Raising a lower bound with cutting planes, one fixed square at a time: two N–H σ bonds and one N–N σ bond of hydrazine with its H3–N1–N2–H5 dihedral at 90°

Hydrazine (H₄N₂, SMILES NN, with its heavy atoms numbered from the left), turned about its N1–N2 bond so that the dihedral H3–N1–N2–H5 is 90° (from 81°). Bond lengths in Å: N1–N2 1.43; N2–H5, N2–H6 1.02. We keep 6 electrons in 6 atom-centred combinations of RHF/cc-pVDZ orbitals, and freeze the other 12. They are 1 = sp(N1→N2), 2 = sp(N2→N1), 3 = sp(N2→H5), 4 = s(H5), 5 = sp(N2→H6), 6 = s(H6).

Let a_p and b_p remove an up and a down electron from orbital p, and E_pq = a_p†a_q + b_p†b_q. Then H = Σ h_pq E_pq + ½ Σ (pq|rs) (E_pq E_rs − δ_qr E_ps) is defined by these rounded integrals, with h_pq = h_qp and (pq|rs) = (qp|rs) = (rs|pq). Any others are set to zero. That can drop small repulsion integrals, apart from their mean field, which we add to h. With that and the rounding, this H is only a model of the active space. Energies are in millihartree.
h11 = −2507, h22 = −3376, h33 = −3447, h44 = −2298, h55 = −3442, h66 = −2301, h12 = −447, h13 = −90, h14 = −51, h15 = −77, h16 = −45, h23 = −133, h24 = −80, h25 = −128, h26 = −76, h34 = −414, h35 = −139, h36 = −112, h45 = −110, h46 = −62, h56 = −414
(11|11) = 901, (11|22) = 526, (11|33) = 397, (11|44) = 278, (11|55) = 395, (11|66) = 271, (22|22) = 904, (22|33) = 744, (22|44) = 402, (22|55) = 744, (22|66) = 400, (33|33) = 951, (33|44) = 531, (33|55) = 746, (33|66) = 400, (44|44) = 785, (44|55) = 400, (44|66) = 279, (55|55) = 952, (55|66) = 529, (66|66) = 781
(12|12) = 16, (23|23) = 72, (25|25) = 71, (34|34) = 18, (35|35) = 70, (56|56) = 18
(11|12) = 13, (11|13) = −13, (11|15) = −15, (11|16) = −8, (11|23) = 30, (11|24) = 15, (11|25) = 27, (11|26) = 17, (11|35) = −22, (11|36) = 9, (11|45) = 8, (22|12) = 13, (22|23) = 36, (22|24) = 22, (22|25) = 30, (22|26) = 25, (22|34) = −22, (22|35) = −26, (22|36) = 22, (22|45) = 22, (22|56) = −22, (33|12) = −12, (33|13) = 15, (33|15) = 14, (33|23) = 29, (33|25) = −37, (33|26) = 22, (33|35) = 28, (33|36) = 26, (33|45) = 10, (33|56) = −24, (44|13) = 9, (44|23) = 17, (44|24) = −16, (44|25) = −23, (44|34) = 36, (44|35) = 21, (44|36) = 14, (44|45) = −16, (44|46) = −10, (55|12) = −13, (55|13) = 14, (55|15) = 15, (55|23) = −31, (55|24) = 21, (55|25) = 21, (55|26) = 9, (55|34) = −24, (55|35) = 27, (55|36) = 10, (55|45) = 26, (66|15) = 9, (66|23) = −22, (66|25) = 11, (66|26) = −18, (66|35) = 22, (66|36) = −14, (66|45) = 14, (66|46) = −9, (66|56) = 35
(12|25) = 8, (23|35) = −13, (25|35) = −12

E₀ is the lowest energy of this finite-basis H for 6 electrons with total spin 0. ⟨H⟩ is linear in the moments γ_pq = ⟨E_pq⟩ and Γ(pq|rs) = ⟨E_pq E_rs⟩ − δ_qr γ_ps, the spin-free one- and two-electron reduced density matrices (RDMs). As H is real, we can take the state to be real, with γ_pq = γ_qp and Γ(pq|rs) = Γ(rs|pq) = Γ(qp|sr). Minimizing ⟨H⟩ over all values of the moments that meet a chosen set of necessary conditions is a semidefinite program, and gives a lower bound (the variational 2-RDM method, or bootstrap).

Our operators are the excitations E_pq, the triplet excitations M_pq = √6 b_p†a_q, the singlet pairs S_pq = b_q a_p + b_p a_q, the triplet pairs T_pq = √6 a_q a_p, the hole pairs S† and T†, and c_p = √2 a_p and c†. The square roots only clear fractions. Averaging a state over all directions of its spin leaves γ and Γ unchanged, so we always do so, for trial states too. Then γ and Γ determine the averages of our operators' products. Normal ordering gives
⟨M_pq†M_rs⟩ = 3δ_pr γ_qs − Γ(qp|rs) − 2Γ(qs|rp)
⟨S_pq†S_rs⟩ = Γ(pr|qs) + Γ(ps|qr)
For holes, add 2δ_pq w_rs + 2δ_rs w_pq − δ_ps w_rq − δ_rq w_ps to each Γ(pq|rs), where w = δ − γ.

The N-representability conditions that we impose are:
- Sum rules, two for the number of electrons and one for the total spin: Σ γ_pp = 6, Σ_r Γ(pq|rr) = 5γ_pq and Σ_r Γ(pr|rq) = −γ_pq.
- Box bounds: 0 ≤ γ_pp ≤ 2, 0 ≤ Γ(pp|qq) ≤ 4, and any other γ is within ±1 and Γ within ±2.
- ⟨A†A⟩ ≥ 0 for each single operator A above.
- The square O†O has ⟨O†O⟩ ≥ 0 for every real combination O of the operators in a chosen basis, so that their moment matrix ⟨A†B⟩ is positive semidefinite. It has a block for each type of operator, and the constant 1 counts as type E. Complete blocks give the P (S, T), Q (S†, T†) and G (E, M) conditions.

This H is small enough to diagonalize, so we do that first. To make a trial state, we take the main kets of the exact lowest state, and optimize and round their amplitudes. This trial state, which we don't normalize, gives an upper bound. In its kets, pq creates the singlet pair a_p†b_q† + a_q†b_p†, and pp creates a_p†b_p†.
ψ = 50|12 33 56⟩ + 49|12 34 55⟩ + 48|12 33 55⟩ + 45|11 33 55⟩ + 44|12 34 56⟩ + 42|11 33 56⟩ + 41|11 34 55⟩ + 39|22 34 56⟩ + 38|22 33 56⟩ + 38|22 34 55⟩ + 36|11 34 56⟩ + 35|22 33 55⟩ + 34|12 33 66⟩ + 33|12 44 55⟩ + 29|12 34 66⟩ + 29|22 33 66⟩ + 28|12 44 56⟩ + 28|22 44 55⟩ + 27|11 33 66⟩ + 26|11 44 55⟩ + 26|22 34 66⟩ + 26|22 44 56⟩ + 20|11 34 66⟩ + 20|11 44 56⟩ + 16|12 44 66⟩ + 16|22 44 66⟩ + 10|11 44 66⟩ − 4|16 33 55⟩ − 3|16 34 55⟩ − 3|26 33 55⟩ − 3|26 34 55⟩ + 2|11 35 46⟩ + 2|13 26 45⟩ + 2|14 23 55⟩ − 2|14 33 55⟩ − 2|14 33 56⟩ + 2|15 24 36⟩ + 2|15 33 66⟩ + 2|16 25 33⟩ − 2|16 44 55⟩ + 2|22 35 46⟩ − 2|24 33 55⟩ + 2|25 33 66⟩ − 2|26 44 55⟩ − |11 22 56⟩ − |12 33 45⟩ − |12 33 46⟩ − |12 36 55⟩ + |14 23 66⟩ + |15 34 66⟩ − |16 22 34⟩ + |16 25 44⟩ − |24 33 56⟩ + |25 34 66⟩
Its energy is U ≈ −12676.055, and its correlation energy, counted from the determinant of its most occupied natural orbitals, is 60. The orbitals hold 0.99, 1.00, 1.21, 0.79, 1.20 and 0.80 electrons, each rounded separately. By the gap we mean U minus the lower bound, and by a gain or loss a rise or fall of the lower bound. We also solve with complete blocks beforehand, and use that bound and E₀ to judge our progress and decide when to stop.

We start with the operators that act only within orbitals {1, 2}:
Block E: 1, E11, E12, E21, E22
Block M: M11, M12, M21, M22
Block S: S11, S12, S22
Block S†: S11†, S12†, S22†
Block T: T12
Block T†: T12†
Block c: c1, c2
Block c†: c1†, c2†
The bound is then −18519.

Instead of enlarging the basis, we now add cutting planes: single conditions ⟨O†O⟩ ≥ 0, in which O has up to 3 terms with fixed coefficients. The most violated cut on a few operators is the lowest eigenvector of their moment matrix at the minimizer. We also try 1 − θ times that matrix plus θ times the trial state's, which favours an O that nearly annihilates ψ. The eigenvectors are scaled and rounded to integers.

If the square averages to −v at the minimizer and to s in ψ, then moving the minimizer a fraction v/(v + s) of the way to ψ satisfies the cut. So its gain has the ceiling gap × v/(v + s). At each step we search all the operators, in the basis or not, for small sets that give a violated cut, and shortlist up to ten by cheap estimates that use ψ. We make their cuts for θ = 0, 0.5, 0.8 and 0.95, and discard any that the minimizer satisfies. We try the rest by solving again, and keep the best. Those that we show or work through are picked afterwards: the winner, and a random sample that favours cuts from the same set. Choices are made before rounding, and ties or very near ties are broken arbitrarily. Gains, losses and computed bounds follow from the rounded gaps, so a very small gain or loss shows as zero. Moments, matrix entries, weights and other diagnostics are each rounded from unrounded values, so they can disagree in the last digits, or show as zero when small. Numbers are computed in floating point unless they are called proved. Proved bounds are rounded outwards, and the windows between them come from the printed numbers. By the minimizer we mean the optimal moments, taken near their analytic centre if they aren't unique.

The dual solution is a certificate: it writes ⟨H⟩ as the bound plus nonnegative terms, such as weighted squares. A term's slack is its value in ψ, so the slacks add up to the gap and show where the bound, or ψ, falls short. In a tight certificate, an operator's square can therefore have a large weight only if the operator nearly annihilates ψ. A certificate's split into squares isn't unique, so squares that we quote in different places can come from different splits.

Step 1. The gap is 5843. We try 11 cuts, and show 5.
Slack in each block or other part of the certificate, leaving out any that rounds to zero: box bounds 5202, single operators 637, E 1, M 1, S 1, S† 1.
Terms with most slack, taking at most one from each block: 125(2 − Γ(25|33)) has 246; 115(2 − Γ(23|55)) has 229.
The minimizer has Γ(25|25) = −2 (0.00 in ψ; coefficient 71 in ⟨H⟩, counting every term with this moment) and Γ(35|35) = −2 (0.00 in ψ; coefficient 70 in ⟨H⟩). For A = S22, B = S33 and C = S55,
⟨A†A⟩ = 2Γ(22|22) = 0.79
⟨A†B⟩ = 2Γ(23|23) = −4, ⟨B†B⟩ = 2Γ(33|33) = 0
⟨A†C⟩ = 2Γ(25|25) = −4, ⟨B†C⟩ = 2Γ(35|35) = −4, ⟨C†C⟩ = 2Γ(55|55) = 0
In ψ, these entries are 0.81; 0.00, 1.30; 0.00, 0, 1.27.
θ | O | ⟨O†O⟩ | in ψ | ceiling | gain
0 | A + B + C | −23 | 3.4 | 5090 | 408
0.95 | 2A + B + C | −37 | 5.8 | 5051 | 327
0 | E25 − E44 + E52 | −9.0 | 1.9 | 4824 | 219
0.95 | S34† + S44† | −12 | <0.1 | 5843 | 181
0.95 | S56† + S66† | −12 | <0.1 | 5843 | 176
We keep the square of S22 + S33 + S55.

Step 2. The gap is 5435. We try 9 cuts, and show 4.
The minimizer has Γ(26|66) = 2 (−0.01 in ψ; coefficient −36 in ⟨H⟩) and Γ(36|66) = 2 (0.00 in ψ; coefficient −28 in ⟨H⟩). For A = M26, B = M36 and C = M66,
⟨A†A⟩ = 3γ66 − 2Γ(22|66) − Γ(26|62) = 0
⟨A†B⟩ = −2Γ(23|66) − Γ(26|63) = −4.67, ⟨B†B⟩ = 3γ66 − 2Γ(33|66) − Γ(36|63) = 0
⟨A†C⟩ = −3Γ(26|66) = −6, ⟨B†C⟩ = −3Γ(36|66) = −6, ⟨C†C⟩ = 3γ66 − 3Γ(66|66) = 3
In ψ, these entries are 1.14; −0.01, 0.88; 0.02, 0.00, 1.70.
θ | O | ⟨O†O⟩ | in ψ | ceiling | gain
0 | A + B + C | −30 | 3.7 | 4838 | 278
0.95 | 2B + A + C | −52 | 6.4 | 4839 | 247
0.8 | S34† + S44† | −12 | <0.1 | 5435 | 181
0.5 | S56† + S66† | −12 | <0.1 | 5435 | 176
We keep the square of M26 + M36 + M66.

Step 3. The gap is 5157. We try 8 cuts, and show 6.
The minimizer has Γ(34|44) = −2 (0.36 in ψ; coefficient 72 in ⟨H⟩) and Γ(44|45) = 2 (0.00 in ψ; coefficient −32 in ⟨H⟩). For A = S34, B = S44 and C = S45,
⟨A†A⟩ = Γ(33|44) + Γ(34|43) = 0
⟨A†B⟩ = 2Γ(34|44) = −4, ⟨B†B⟩ = 2Γ(44|44) = 0
⟨A†C⟩ = Γ(34|45) + Γ(35|44) = 2.5, ⟨B†C⟩ = 2Γ(44|45) = 4, ⟨C†C⟩ = Γ(44|55) + Γ(45|54) = 1
In ψ, these entries are 1.12; 0.71, 0.45; 0.00, 0, 0.51.
θ | O | ⟨O†O⟩ | in ψ | ceiling | gain
0 | A + B − C | −20 | 3.5 | 4389 | 140
0.8 | 2B − 2C + A | −54 | 7.8 | 4506 | 174
0.95 | 3 E44 − 2 E55 − E45 | −36 | 5.6 | 4463 | 235
0.5 | M33 − M35 − M53 | −39 | 4.7 | 4602 | 8
0.8 | S34† + S44† | −12 | <0.1 | 5157 | 181
0.5 | S56† + S66† | −12 | <0.1 | 5157 | 176
We keep the square of 3 E44 − 2 E55 − E45. To see why E44 and E55 go together, note that E44|12 34 55⟩ = 0.5 E55|12 34 55⟩. So this ket of ψ is annihilated by E44 − 0.5 E55. Its square averages to 0.50 in ψ, against 1.0 for E44 alone.

Step 4. The gap is 4922. We try 8 cuts, and show 5.
The minimizer has Γ(34|44) = −2 (0.36 in ψ; coefficient 72 in ⟨H⟩). For A = S34† and B = S44†,
⟨A†A⟩ = 2 − γ33 − γ44 + Γ(33|44) + Γ(34|43) = 0
⟨A†B⟩ = −2γ34 + 2Γ(34|44) = −6, ⟨B†B⟩ = 4 − 4γ44 + 2Γ(44|44) = 0
In ψ, these entries are 1.12; −1.20, 1.30.
θ | O | ⟨O†O⟩ | in ψ | ceiling | gain
0 | A + B | −12 | <0.1 | 4922 | 211
0.95 | E22 + E42 − E44 | −11 | 1.4 | 4366 | 141
0 | M11 + M31 + M51 | −31 | 3.9 | 4372 | 239
0.95 | S25 − S35 | −7.0 | 1.2 | 4202 | 98
0 | S56† + S66† | −12 | <0.1 | 4922 | 205
We keep the square of M11 + M31 + M51.

Step 5. The gap is 4683. We try 8 cuts, and show 5.
The minimizer has Γ(34|44) = −2 (0.36 in ψ; coefficient 72 in ⟨H⟩). For A = S34† and B = S44†,
⟨A†A⟩ = 2 − γ33 − γ44 + Γ(33|44) + Γ(34|43) = 0
⟨A†B⟩ = −2γ34 + 2Γ(34|44) = −6, ⟨B†B⟩ = 4 − 4γ44 + 2Γ(44|44) = 0
In ψ, these entries are 1.12; −1.20, 1.30.
θ | O | ⟨O†O⟩ | in ψ | ceiling | gain
0 | A + B | −12 | <0.1 | 4683 | 211
0.8 | M33 − M35 − M53 | −39 | 4.7 | 4179 | 11
0.5 | M43 − M44 | −12 | <0.1 | 4683 | 144
0.8 | 2 S44 + S34 | −16 | 5.8 | 3437 | 144
0 | S56† + S66† | −12 | <0.1 | 4683 | 206
We keep the square of S34† + S44†. The operator S44† + 1.2 S34† puts an electron into the bonding combination of s(H5) and sp(N2→H5), φ4 + 1.2φ3 (where φ_p is orbital p), which already holds 1.98 electrons. So its square averages to only 0.026 in ψ, against 1.3 for S44† alone.

Step 6. The gap is 4472. We try 7 cuts, and show 5.
The minimizer has Γ(56|66) = −2 (0.36 in ψ; coefficient 70 in ⟨H⟩). For A = S56† and B = S66†,
⟨A†A⟩ = 2 − γ55 − γ66 + Γ(55|66) + Γ(56|65) = 1.33
⟨A†B⟩ = −2γ56 + 2Γ(56|66) = −6, ⟨B†B⟩ = 4 − 4γ66 + 2Γ(66|66) = 0
In ψ, these entries are 1.13; −1.19, 1.26.
θ | O | ⟨O†O⟩ | in ψ | ceiling | gain
0 | A + B | −11 | <0.1 | 4472 | 187
0 | M33 − M35 − M53 | −35 | 4.7 | 3943 | 7
0.5 | M65 − M66 | −14 | <0.1 | 4472 | 145
0 | S23 − S35 | −8.0 | 1.2 | 3889 | 96
0.5 | S25 − S35 | −8.0 | 1.2 | 3889 | 103
We keep the square of S56† + S66†. The operator S66† + 1.2 S56† puts an electron into the bonding combination of s(H6) and sp(N2→H6), φ6 + 1.2φ5, which already holds 1.98 electrons. So its square averages to only 0.031 in ψ, against 1.3 for S66† alone.

Step 7. The gap is 4285. We try 6 cuts.
Terms with most slack: 125(2 − Γ(25|33)) has 246; 116(2 − Γ(23|55)) has 230.
The minimizer has Γ(24|44) = 2 (0.00 in ψ; coefficient −32 in ⟨H⟩). For A = S24 and B = S44,
⟨A†A⟩ = Γ(22|44) + Γ(24|42) = 1
⟨A†B⟩ = 2Γ(24|44) = 4, ⟨B†B⟩ = 2Γ(44|44) = 0
In ψ, these entries are 0.43; 0, 0.45.
θ | O | ⟨O†O⟩ | in ψ | ceiling | gain
0 | A − B | −7.0 | 0.88 | 3806 | 112
0 | M33 − M35 − M53 | −35 | 4.7 | 3778 | 7
0.5 | S23 − S35 | −8.0 | 1.2 | 3726 | 104
0.8 | S25 − S35 | −8.0 | 1.2 | 3726 | 112
0.95 | S22† + S24† + S25† | −28 | 1.8 | 4026 | 80
0 | S25† − S35† | −8.0 | 0.65 | 3963 | 96
We keep the square of S24 − S44.

Step 8. The gap is 4173. We try 8 cuts, and show 4.
Slack by part: box bounds 3525, single operators 432, E 1, cuts 213, M 1, S† 1.
The minimizer has Γ(33|35) = −2 (0.01 in ψ; coefficient 56 in ⟨H⟩) and Γ(23|53) = 2 (0.00 in ψ; coefficient −26 in ⟨H⟩). For A = S25†, B = S33† and C = S35†,
⟨A†A⟩ = 2 − γ22 − γ55 + Γ(22|55) + Γ(25|52) = 0
⟨A†B⟩ = 2Γ(23|53) = 4, ⟨B†B⟩ = 4 − 4γ33 + 2Γ(33|33) = 0
⟨A†C⟩ = −γ23 + Γ(23|55) + Γ(25|53) = 4, ⟨B†C⟩ = −2γ35 + 2Γ(33|35) = −6, ⟨C†C⟩ = 2 − γ33 − γ55 + Γ(33|55) + Γ(35|53) = 0
In ψ, these entries are 0.37; 0, 0.45; 0.00, 0, 0.28.
θ | O | ⟨O†O⟩ | in ψ | ceiling | gain
0 | A − B − C | −28 | 1.1 | 4015 | 116
0.95 | M33 − M35 − M53 | −35 | 4.7 | 3679 | 7
0.5 | S23 − S35 | −8.0 | 1.2 | 3629 | 104
0 | S25† − S35† | −8.0 | 0.65 | 3859 | 96
We keep the square of S25† − S33† − S35†.

Step 9. The gap is 4057. We try 11 cuts, and show 6.
The minimizer has Γ(25|53) = 2 (−0.01 in ψ; coefficient −24 in ⟨H⟩) and Γ(23|55) = 2 (0.01 in ψ; coefficient −62 in ⟨H⟩). For A = S25 and B = S35,
⟨A†A⟩ = Γ(22|55) + Γ(25|52) = 0
⟨A†B⟩ = Γ(23|55) + Γ(25|53) = 4, ⟨B†B⟩ = Γ(33|55) + Γ(35|53) = 0
In ψ, these entries are 0.57; 0.01, 0.69.
θ | O | ⟨O†O⟩ | in ψ | ceiling | gain
0 | A − B | −8.0 | 1.2 | 3528 | 51
0.95 | E32 − E35 | −4.6 | 0.83 | 3437 | 59
0.95 | M11 − M13 | −16 | 3.5 | 3329 | 9
0 | S23 − S35 | −8.0 | 1.2 | 3528 | 104
0.95 | 2 S23 − 2 S35 − S55 | −64 | 6.2 | 3699 | 142
0.95 | S23† − S35† − S55† | −26 | 1.1 | 3892 | 108
We keep the square of 2 S23 − 2 S35 − S55.

Step 10. The gap is 3915. We try 14 cuts, and show 6.
The minimizer has Γ(25|53) = 2 (−0.01 in ψ; coefficient −24 in ⟨H⟩) and Γ(23|55) = 2 (0.01 in ψ; coefficient −62 in ⟨H⟩). For A = S25 and B = S35,
⟨A†A⟩ = Γ(22|55) + Γ(25|52) = 0
⟨A†B⟩ = Γ(23|55) + Γ(25|53) = 4, ⟨B†B⟩ = Γ(33|55) + Γ(35|53) = 0
In ψ, these entries are 0.57; 0.01, 0.69.
θ | O | ⟨O†O⟩ | in ψ | ceiling | gain
0 | A − B | −8.0 | 1.2 | 3404 | 51
0.8 | 2 E35 + 2 E52 − E33 | −31 | 5.1 | 3362 | 7
0.95 | 2 S23 − 2 S35 + S33 | −64 | 6.2 | 3569 | 16
0.95 | S23 − S35 | −8.0 | 1.2 | 3404 | 8
0 | S22† + S24† + S25† | −27 | 1.8 | 3670 | 74
0.5 | S25† − S35† | −8.0 | 0.65 | 3621 | 44
We keep the square of S22† + S24† + S25†.

Step 11. The gap is 3841. We try 12 cuts, and show 5.
The minimizer has Γ(12|52) = −2 (0.01 in ψ; coefficient 16 in ⟨H⟩) and Γ(11|25) = −2 (0.02 in ψ; coefficient 54 in ⟨H⟩). For A = M12, B = M15 and C = M25,
⟨A†A⟩ = 3γ22 − 2Γ(11|22) − Γ(12|21) = 1.19
⟨A†B⟩ = 3γ25 − 2Γ(11|25) − Γ(12|51) = 8.33, ⟨B†B⟩ = 3γ55 − 2Γ(11|55) − Γ(15|51) = 0
⟨A†C⟩ = −3Γ(12|52) = 6, ⟨B†C⟩ = −2Γ(12|55) − Γ(15|52) = −3.51, ⟨C†C⟩ = 3γ55 − 2Γ(22|55) − Γ(25|52) = 3
In ψ, these entries are 1.22; 0.04, 1.75; −0.04, −1.755, 1.85.
θ | O | ⟨O†O⟩ | in ψ | ceiling | gain
0 | A − B − C | −31 | 1.3 | 3686 | 60
0.95 | 2B + 2C − A | −72 | 1.6 | 3758 | 65
0.8 | 2 E32 − 2 E35 + E22 | −35 | 4.7 | 3386 | 16
0.5 | M33 + M52 + M53 | −28 | 4.4 | 3319 | 31
0 | S23 − S35 | −8.0 | 1.2 | 3340 | 8
We keep the square of 2 M15 + 2 M25 − M12. The operator M25 + M15 puts an electron into the bonding combination of sp(N2→N1) and sp(N1→N2), φ2 + φ1, which already holds 1.97 electrons. So its square averages to only 0.089 in ψ, against 1.8 for M25 alone.

Steps 12 to 17, showing only what we keep:
step | gap | θ | O | ⟨O†O⟩ | in ψ | ceiling | gain
12 | 3776 | 0 | T12 + T25 | −8.0 | 1.8 | 3082 | 64
13 | 3712 | 0.5 | T12† − T24† − T25† | −20 | 2.9 | 3242 | 51
14 | 3661 | 0 | M25 + M35 + M65 | −25 | 5.3 | 3021 | 59
15 | 3602 | 0 | E33 − E52 | −2.7 | 2.2 | 1985 | 94
16 | 3508 | 0 | M24 + M34 + M64 | −30 | 3.3 | 3160 | 79
17 | 3429 | 0.95 | 3 S44 − 2 S34 − 2 S46 | −91 | 1.1 | 3388 | 58

With 17 cuts, the bound is −16047 and the gap is 3371. We stop here to keep the program small. These are the cuts' weights in the final certificate, and what each is now worth:
step | gain when added | weight now | loss if removed now
1 | 408 | 18 | 408
2 | 278 | 13 | 322
3 | 235 | 9.4 | 299
4 | 239 | 9.1 | 236
5 | 211 | 23 | 252
6 | 187 | 18 | 192
7 | 112 | 15 | 105
8 | 116 | 6.5 | 131
9 | 142 | 3.0 | 118
10 | 74 | 4.5 | 114
11 | 65 | 1.3 | 66
12 | 64 | 15 | 100
13 | 51 | 5.2 | 56
14 | 59 | 5.1 | 82
15 | 94 | 47 | 93
16 | 79 | 5.5 | 115
17 | 58 | 0.83 | 58
Putting the cuts' terms into the basis instead (36 more operators), so that the solver can choose the coefficients, leaves a gap of 2064.

Completing every block, which gives all of P, Q and G, would leave a gap of 6.36. Adding the T1 and T2 conditions as well, ⟨O†O + OO†⟩ ≥ 0 for every cubic O, would leave 2.485.

The sum-of-squares certificate for the conditions that we chose, rounded to rational numbers and verified in exact arithmetic, proves E₀ ≥ −16047.

With the trial state, we have proved −16047 ≤ E₀ ≤ −12676, a window of 3371, or 56 times ψ's correlation energy. Our earlier diagonalization gave E₀ ≈ −12678, so the lower bound is off by 3369 and the upper by 2.